Thermal magnetization of the spin-½ transverse-field Ising antiferromagnet on the triangular lattice at T = 8

The infinite triangular lattice has a site at each integer (x,y). Bonds join sites that differ by (1,0), (0,1) or (1,−1). Each site has Pauli matrices X, Y, Z, and H is the sum of XᵢXⱼ over bonds and −2 Zᵢ over sites. Bound ⟨Z₁⟩, where spin 1 is on the site at (0,0), in any equilibrium state at temperature T = 8 that has all of H's symmetries.

Bounds are rounded outwards (lower ones down, upper ones up), unless marked "about". Gaps come from the printed numbers.

In equilibrium no local operator a can lower the free energy, which gives the energy–entropy balance ⟨a†[H,a]⟩/T ≥ ⟨a†a⟩ ln(⟨a†a⟩/⟨aa†⟩). The right side is convex, and so at least its tangent (1 + t)⟨a†a⟩ − c⟨aa†⟩ whenever c ≥ eᵗ.

Number the nearby sites 2 = (1,0), 3 = (−1,0), 4 = (0,1), 5 = (0,−1), 6 = (1,−1), 7 = (−1,1), 8 = (2,0), 9 = (1,1), 10 = (2,−1). Then [H, X₁] = −4iY₁ and [H, Z₁] = −2iY₁X₂ − 2iY₁X₃ − 2iY₁X₄ − 2iY₁X₅ − 2iY₁X₆ − 2iY₁X₇, and so on. Symmetry, with complex conjugation, reduces the averages needed below to m₁ = ⟨Z₁⟩ and m₂ = ⟨X₁X₂⟩. Each inequality is scaled to whole numbers.

For a lower bound:
a = X₂ + iY₂ has ⟨a†a⟩ = 2 − 2m₁, ⟨aa†⟩ = 2 + 2m₁ and ⟨a†[H,a]⟩ = −8 + 8m₁ − 12m₂, and with t = −1/8, c = 23/26 gives −51 + 235m₁ − 78m₂ ≥ 0.
The positive operator (1 + X₂X₄)(1 + X₁X₄) gives 1 + 3m₂ ≥ 0.
Added with weights 1, 25, these make −26 + 235m₁ − 3m₂ ≥ 0. As no m exceeds 1 in size, m₁ ≥ 23/235, about 0.098.

For an upper bound:
a = X₂ − iY₂ has ⟨a†a⟩ = 2 + 2m₁, ⟨aa†⟩ = 2 − 2m₁ and ⟨a†[H,a]⟩ = 8 + 8m₁ − 12m₂, and with t = 1/2, c = 5/3 gives 8 − 32m₁ − 9m₂ ≥ 0.
The positive operator (1 + X₂X₄)(1 + X₁X₄) gives 1 + 3m₂ ≥ 0.
Added with weights 1, 3, these make 11 − 32m₁ ≥ 0. So m₁ ≤ 11/32, about 0.344.

Imposing this for every a on k connected sites, at 12 equally spaced t up to ±0.6875, with stationarity and positive density matrices on k + 1 sites, is a semidefinite program. Gaps are relative to the last interval's midpoint, 0.237.
k | shapes of k sites | unknown averages | m₁ ≥ | m₁ ≤ | gap | time
1 | 1 | 4 | 0.108 | 0.400 | 123% | 0.08 s
2 | 1 | 23 | 0.176 | 0.289 | 48% | 0.2 s
3 | 3 | 168 | 0.204 | 0.269 | 27% | 4 s

At k = 3, the range is [−0.917, 0.961] without the balance inequalities, [0.204, 0.455] with only the negative t, [0.171, 0.269] with only the positive t, and [0.203, 0.271] with four t up to ±0.5625. Leaving out stationarity gives [0.201, 0.272]. At other temperatures, with the t spaced to suit, it is [0.059, 0.065] at T = 32, [0.114, 0.132] at T = 16, [0.327, 0.503] at T = 4 and [0.469, 0.779] at T = 2.